Lower bounds from smaller clusters, for charges (−1, −1, −2, +5, −1) of masses (3, 3, 3, 1, 1)

Five point charges move in continuous three-dimensional space, with H = Σ pᵢ²/2mᵢ + Σᵢ<ⱼ qᵢqⱼ/rᵢⱼ and ħ = 1. Particles 1 to 5 have charges −1, −1, −2, +5, −1 and masses 3, 3, 3, 1, 1. E is the bottom of the spectrum, at zero total momentum, with identical particles symmetric in space. Labels such as 14 name groups of particles. Bound E by splitting H.

Bounds are rounded outwards (lower ones down, upper ones up). Gaps, and percentages of them, come from the printed numbers.

If H is split into pieces, E is at least the sum of their ground energies. An attraction −g/r with kinetic energy νk²/2, where the momentum k is conjugate to the separation, has the ground energy −g²/(2ν). An isolated pair has ν = 1/mᵢ + 1/mⱼ:
attracting pairs | g | ν | energy alone
14, 24 | 5 | 4/3 | −9.375
34 | 10 | 4/3 | −37.5
45 | 5 | 2 | −6.25

Drop the repulsions (12, 13, 15, 23, 25, 35) and divide each particle's kinetic energy equally among its attractions. Rounded down, the pairs get ν₁₄ = ν₂₄ = ν₃₄ = 7/12; ν₄₅ = 1.25, so E ≥ −½[2 × 25/(7/12) + 100/(7/12) + 25/1.25] ≥ −138.58. Better, particle 4 gives 0.17 to 14, 0.17 to 24 and 0.66 to 34. Then ν₁₄ = ν₂₄ = 0.5033; ν₃₄ = 0.9933; ν₄₅ = 1, and E ≥ −½[2 × 25/0.5033 + 100/0.9933 + 25/1] ≥ −112.51.

At zero total momentum p₁ can be eliminated, and any combination Σcₙpₙ with cⱼ − cᵢ = 1 (and c₁ = 0) is conjugate to the separation of i and j. A semidefinite program picks
k₁₄ = 0.634p₂ + 0.716p₃ + p₄ + 0.618p₅, ν₁₄ = 0.828
k₂₄ = −0.634p₂ + 0.083p₃ + 0.366p₄ − 0.016p₅, ν₂₄ = 0.828
k₃₄ = −0.444p₃ + 0.556p₄ − 0.014p₅, ν₃₄ = 1.183
k₄₅ = −0.034p₃ − 0.14p₄ + 0.86p₅, ν₄₅ = 1.372
To three decimals, Σνk² is 0.666p₂² + 0.665p₃² + 1.332p₄² + 1.331p₅² + 0.665p₂·p₃ + 0.666p₂·p₄ + 0.666p₂·p₅ + 0.665p₃·p₄ + 0.665p₃·p₅ + 0.665p₄·p₅, and twice the kinetic energy is 0.667p₂² + 0.667p₃² + 1.333p₄² + 1.333p₅² + 0.667p₂·p₃ + 0.667p₂·p₄ + 0.667p₂·p₅ + 0.667p₃·p₄ + 0.667p₃·p₅ + 0.667p₄·p₅. Unrounded, the latter minus the former is positive semidefinite. So E ≥ −½[2 × 25/0.828 + 100/1.183 + 25/1.372] ≥ −81.57.

A triple can also keep part of a repulsion. Each takes a positive part of the kinetic form, which fixes its three ν (rounded here, with their shares of the isolated values; the rest of each is spent in triples that lack that pair). Its energy is at least inf (hφ)/φ for its Hamiltonian h and any φ > 0 (Barta). Here log φ is a polynomial of 255 terms in compactified distances, and Bernstein expansions verify the infimum. With optimized shares:
124: potential −1.35/r₁₄ − 1.35/r₂₄ + 1/r₁₂, with ν₁₄ = 0.3006 (23%), ν₂₄ = 0.3006 (23%), ν₁₂ = 0.1171 (18%). Its pair 14 alone would have −3.031, and the triple is above −3.944.
134 (and likewise 234): potential −2.9/r₁₄ − 4.3/r₃₄ + 2/r₁₃, with ν₁₄ = 0.6083 (46%), ν₃₄ = 0.5659 (42%), ν₁₃ = 0.1912 (29%). Its pair 34 alone would have −16.34, and the triple is above −18.340.
145 (and likewise 245): potential −0.75/r₁₄ − 1.3/r₄₅ + 1/r₁₅, with ν₁₄ = 0.1749 (13%), ν₄₅ = 0.4632 (23%), ν₁₅ = 0.2928 (22%). Its pair 45 alone would have −1.824, and the triple is above −1.852.
345: potential −1.4/r₃₄ − 2.4/r₄₅ + 2/r₃₅, with ν₃₄ = 0.1807 (14%), ν₄₅ = 0.5954 (30%), ν₃₅ = 0.3278 (25%). Its pair 34 alone would have −5.423, and the triple is above −5.738.
So E ≥ −3.944 − 2 × 18.340 − 2 × 1.852 − 5.738 ≥ −50.07.

From above, 300 correlated Gaussians give E ≤ −48.65, in ball arithmetic. Relative to that energy:
pieces | E ≥ | gap | seconds
pairs, equal shares | −138.58 | 185% | –
pairs, tuned shares | −112.51 | 131% | –
pairs, mixed momenta | −81.57 | 68% | 0.03
triples | −50.07 | 2.9% | 82
Thus −50.07 ≤ E ≤ −48.65, from the row for triples. Triples close 96% of the gap that pairs leave.

The rest is uncertified. The triples' own trial energies add up to −49.92, so up to about 11% of their gap comes from bounding them, and the rest from the splitting. With the repulsions dropped, the best triples would give about −79.8. In the Gaussian state the repulsion is 2.45 (12), 13.2 (13, 23), 2.08 (15, 25) and 2.30 (35), or 61% of the pairs' gap of 32.92. Each triple's mean in that state exceeds its bound. The last column is the loss, relative to |E|, of the best splitting without that triple and its copies.
triple | mean | excess, over all copies | loss without it
124 | −3.668 | 0.276 | 5.4%
134 (×2) | −18.000 | 0.680 | 36%
145 (×2) | −1.708 | 0.288 | 6.2%
345 | −5.569 | 0.169 | 8.4%

The relaxations' optimal ⟨1/r⟩, beside the Gaussian state's:
pairs | coupling | pairs' optimum | triples' optimum | Gaussians
12 | +1 | dropped | 2.2 | 2.45
13, 23 | +2 | dropped | 3.2 | 3.30
14, 24 | −5 | 6.04 | 3.7 | 3.59
15, 25 | +1 | dropped | 1.1 | 1.04
34 | −10 | 8.45 | 7.5 | 7.56
35 | +2 | dropped | 1.3 | 1.15
45 | −5 | 3.64 | 1.5 | 1.18